Sum-rule bounds on the π polarizability of 1,2,4-triazine

1,2,4-Triazine, C₃H₃N₃, is the planar ring N–N–CH–N–CH–CH, numbered 1 to 6 in that order. The ring atoms lie on a circle in the yz plane, with z pointing from its centre to N1 and numbers increasing from +z towards +y, and outside bonds are radial. It has N1–N2 = 1.33, N2–C3 = 1.33, C3–N4 = 1.33, N4–C5 = 1.32, C5–C6 = 1.41, C6–N1 = 1.33 and C–H = 1.09 Å. Ĥ is the Coulomb Hamiltonian of 6 π electrons (36 more are frozen) in 6 orbitals: π₁² π₂² π₃² of Hartree–Fock (RHF) in cc-pVDZ, and the 3 virtual π combinations closest to the STO-3G space. Its rounded integrals define a finite-basis problem, not the continuum one. Energies are in Eh, with totals counted from E(RHF) = −278.658 Eh. The Fock levels are π₁ −0.606 (21% on N2), π₂ −0.453 (38% on N4), π₃ −0.399 (33% on C6), π₄ 0.153 (30% on N1), π₅ 0.187 (37% on C3) and π₆ 0.401 (20% on C5). Percentages are uncertified weights of orbitals on atoms and, below, of vectors in excitations i → a of the RHF determinant (only the largest are listed).

ψ is the lowest of 175 ¹A′ states (in Cs). An excited state n, at ω above it, has strength s = |⟨n|Y|ψ⟩|², where Y sums the electrons' coordinates. Bound α_yy = 2Σs/ω, and likewise α_zz, in atomic units, from the sums m_k = Σsωᵏ, which are expectation values in ψ, and a sharp floor under ω. Bounds are rounded outwards. Widths are taken from the printed bounds; other table entries, intermediate steps and diagnostics use unrounded values.

Y takes ψ into 174 excited ¹A′ states, as 36% π₃ → π₄, 25% π₂ → π₅ and 16% π₃ → π₅. The lowest (47% π₃ → π₄) has ω ≥ Δ = 0.238. Both ψ and Δ come from an untimed diagonalization, and are then verified. The sums are m₀ = 4.01049, m₁ = 1.80714, m₂ = 0.843822 and m₃ = 0.417816. Putting every ω at Δ gives Unsöld's α_yy ≤ 2m₀/Δ = 8.0210/0.238 ≈ 33.8. The mean is a₁ = m₁/m₀ = 0.45060, so by convexity α_yy ≥ 8.0210/0.45060 ≈ 17.8. With the variance b₁² = m₂/m₀ − a₁² ≈ 0.00736, the worst case is a 2×2 matrix with elements a₁, b₁ and a* that has one level at Δ. That needs a* = 0.238 + 0.00736/(0.45060 − 0.238) ≈ 0.2726, so α_yy ≤ 8.0210/(0.45060 − 0.00736/0.2726) ≈ 19.0. From m₃ the true element is a₂ ≈ 0.8226, and 8.0210/(0.45060 − 0.00736/0.8226) ≈ 18.16 is a lower bound again. In general the sums through m_2k fix k Lanczos steps, and α_yy = 2m₀/(a₁ − b₁²/(a₂ − b₂²/…)). As the derivatives of 1/ω alternate in sign, this is too low when cut off after a_k (Gauss), and too high when closed by the a* that puts a pole at Δ (Radau):
k | a_k | b_k | a* | α_yy ≥ | ≤ | width/middle
1 | 0.4506 | 0.08580 | 0.2726 | 17.8 | 19.0 | 6.5%
2 | 0.8226 | 0.3203 | 0.4245 | 18.16 | 18.32 | 0.88%
3 | 0.6989 | 0.4698 | 1.043 | 18.241 | 18.289 | 0.26%
4 | 1.212 | 0.3646 | 1.021 | 18.2790 | 18.2861 | 0.039%
5 | 1.396 | 0.5714 | 1.109 | 18.2839 | 18.2855 | 0.0088%

The 5 steps take 0.2 ms. At k = 2, Gauss puts the rounded strengths 3.826 at 0.432 and 0.184 at 0.841, and Radau 0.159 at 0.238, 3.780 at 0.449 and 0.071 at 1.011. The uncertified spectrum's main lines are 0.119 at 0.238 (47% π₃ → π₄), 3.42 at 0.443 (26% π₂ → π₄) and 0.240 at 0.459 (32% π₂ → π₄). Radau's pole at Δ gives 7.3% of its bound, and the real level 5.5% of α_yy. The upper side has 20% of the unrounded slack. The oscillator strengths sum to 2m₁ = 3.61, against 6 active electrons.

Z takes ψ into 174 excited ¹A′ states, as 32% π₃ → π₅, 28% π₂ → π₄ and 17% π₃ → π₄. The lowest (47% π₃ → π₄) has ω ≥ Δ = 0.238. Here m₀ = 3.776, so α_zz ≤ 7.552/0.238 ≈ 31.8, and then:
k | a_k | b_k | a* | α_zz ≥ | ≤ | width/middle
1 | 0.4603 | 0.07285 | 0.2619 | 16.40 | 17.17 | 4.6%
2 | 0.8646 | 0.2980 | 0.3853 | 16.630 | 16.713 | 0.50%
3 | 0.7485 | 0.4792 | 0.8702 | 16.665 | 16.691 | 0.16%

By each table's last row, the difference α_yy − α_zz lies in [1.5929, 1.6205], and its sign is settled at k = 1. At a frequency ν < 0.238, 2/ω becomes 1/(ω − ν) + 1/(ω + ν). At k = 5, the ν² coefficient of α_yy lies in [104.37, 104.70], and α_yy(ν) in:
ν | k = 1 | k = 2 | k = 5
0.071 | [18.2, 19.8] | [18.65, 18.88] | [18.8298, 18.8336]
0.14 | [19.7, 22.8] | [20.25, 20.84] | [20.686, 20.711]
0.21 | [22.7, 38.9] | [23.6, 27.8] | [26.08, 26.78]